Effective mass along ∇x from the ground state's density, in a face-centred cubic lattice with space group F4̄3m

In the infinite continuum, H = −∇² + (∇²√ρ)/√ρ has ground state √ρ, where

ρ = 1 + 0.6 C₁ + 0.2 C₂
C₁ = sin x sin y sin z
C₂ = sin 2x sin 2y sin 2z

For small k along ∇x the lowest band is φ|k|². Bound φ = m/m*, which is also a mean-field condensate's superfluid fraction at this density.

Bounds are rounded outwards (lower ones down, upper ones up). Percentages come from the printed numbers.

For periodic u, the state √ρ exp(iκ(x + u)) has energy κ²J, where J = ⟨ρ|∇(x + u)|²⟩ is a mean over the cell. The best u is exact to order κ², so φ = min J. Subdividing the cell proves 0.39 ≤ ρ ≤ 1.61, so φ ≥ 0.39. By Cauchy–Schwarz, any conserved current also gives a lower bound. A uniform one gives φ ≥ 1/⟨1/ρ⟩ ≥ 0.94, and straight streamlines (Leggett) the mean of each line's harmonic mean, φ ≥ 0.94. At fixed x, ρ averages to 1, so no u(x) improves on φ ≤ 1.

Any u has a residual r = ∇·ρ∇(x + u), and correcting it would lower J by exactly ⟨r (−∇·ρ∇)⁻¹ r⟩. Replacing ρ there by its extremes puts the minimum between J − R/0.39 and J − R/1.61, where R = ⟨r (−∇²)⁻¹ r⟩. These 14 waves are needed, with −∇²f = tf:

wave | t | mean square
f₁ = cos x sin y sin z | 3 | 1/8
f₂ = cos 2x sin 2y sin 2z | 12 | 1/8
f₃ = sin x cos y cos z | 3 | 1/8
f₄ = sin 2x | 4 | 1/2
f₅ = sin 2x cos 2y + sin 2x cos 2z | 8 | 1/2
f₆ = sin 3x cos y cos z | 11 | 1/8
f₇ = sin x cos 3y cos z + sin x cos y cos 3z | 11 | 1/4
f₈ = sin 2x cos 2y cos 2z | 12 | 1/8
f₉ = sin 4x | 16 | 1/2
f₁₀ = sin 3x cos 3y cos z + sin 3x cos y cos 3z | 19 | 1/4
f₁₁ = sin x cos 3y cos 3z | 19 | 1/8
f₁₂ = sin 3x cos 3y cos 3z | 27 | 1/8
f₁₃ = sin 4x cos 4y + sin 4x cos 4z | 32 | 1/2
f₁₄ = sin 4x cos 4y cos 4z | 48 | 1/8

∇x·∇C₁ = f₁ and ∇x·∇C₂ = 2 f₂. So u = 0 has r = 0.6 f₁ + 0.4 f₂ and R = 0.6²×(1/8)/3 + 0.4²×(1/8)/12 ≈ 0.01667, giving 0.957 ≤ φ ≤ 0.990. Next vary u in f₁ and f₂.

−∇·(C₁∇f₁) = (1/4) f₄ − (1/2) f₅ + (3/4) f₈
−∇·(C₂∇f₁) = −(3/8) f₃ + (1/8) f₆ − (1/8) f₇ − (5/8) f₁₀ + (5/8) f₁₁ + (9/8) f₁₂
−∇·(C₁∇f₂) = −(3/4) f₃ + (5/4) f₆ + (5/4) f₇ − (7/4) f₁₀ − (7/4) f₁₁ + (9/4) f₁₂
−∇·(C₂∇f₂) = f₉ − 2 f₁₃ + 3 f₁₄

With coefficients c₁ and c₂, J = 1 − 0.15 c₁ − 0.1 c₂ + 0.375 c₁² + 1.5 c₂². Near its minimum, u = 0.2 f₁ + 0.03 f₂ has J ≈ 0.98335 and
r = 0.04 f₂ + 0.0285 f₃ − 0.03 f₄ + 0.06 f₅ − 0.0275 f₆ − 0.0175 f₇ − 0.09 f₈ − 0.006 f₉ + 0.0565 f₁₀ + 0.0065 f₁₁ − 0.0855 f₁₂ + 0.012 f₁₃ − 0.018 f₁₄.
Then R ≈ 0.000568 (its largest parts being 40% from f₅, 20% from f₄ and 15% from f₈), so 0.9818 ≤ φ ≤ 0.9830. The best u has the symmetry of ∇x·∇ρ, and all such waves up to a cutoff give:

symmetrized waves in u | J ≤ | φ ≥ | φ ≤ | width/(1 − φ) | time
11 with t ≤ 12 | 0.98282 | 0.98254 | 0.98276 | 1.3% | 5 ms
29 with t ≤ 27 | 0.982709 | 0.982681 | 0.982702 | 0.12% | 1 ms
66 with t ≤ 52 | 0.98269622 | 0.98269518 | 0.98269597 | 0.0046% | 2 ms
157 with t ≤ 99 | 0.98269574 | 0.98269570 | 0.98269573 | 0.00017% | 8 ms

So 1.01760898 ≤ m*/m ≤ 1.01760902. Second order in ρ − 1 gives 1 − 0.01667, which is provably too high, by about 3.7% of 1 − φ.

Changing the modulation gives:

ρ | second order | certified φ
1 + 0.3 C₁ + 0.1 C₂ | 0.9958 | [0.9957, 0.9958]
1 + 0.2 C₂ | 0.9983 | [0.9983, 0.9984]
1 + 0.6 C₁ | 0.9850 | [0.9845, 0.9846]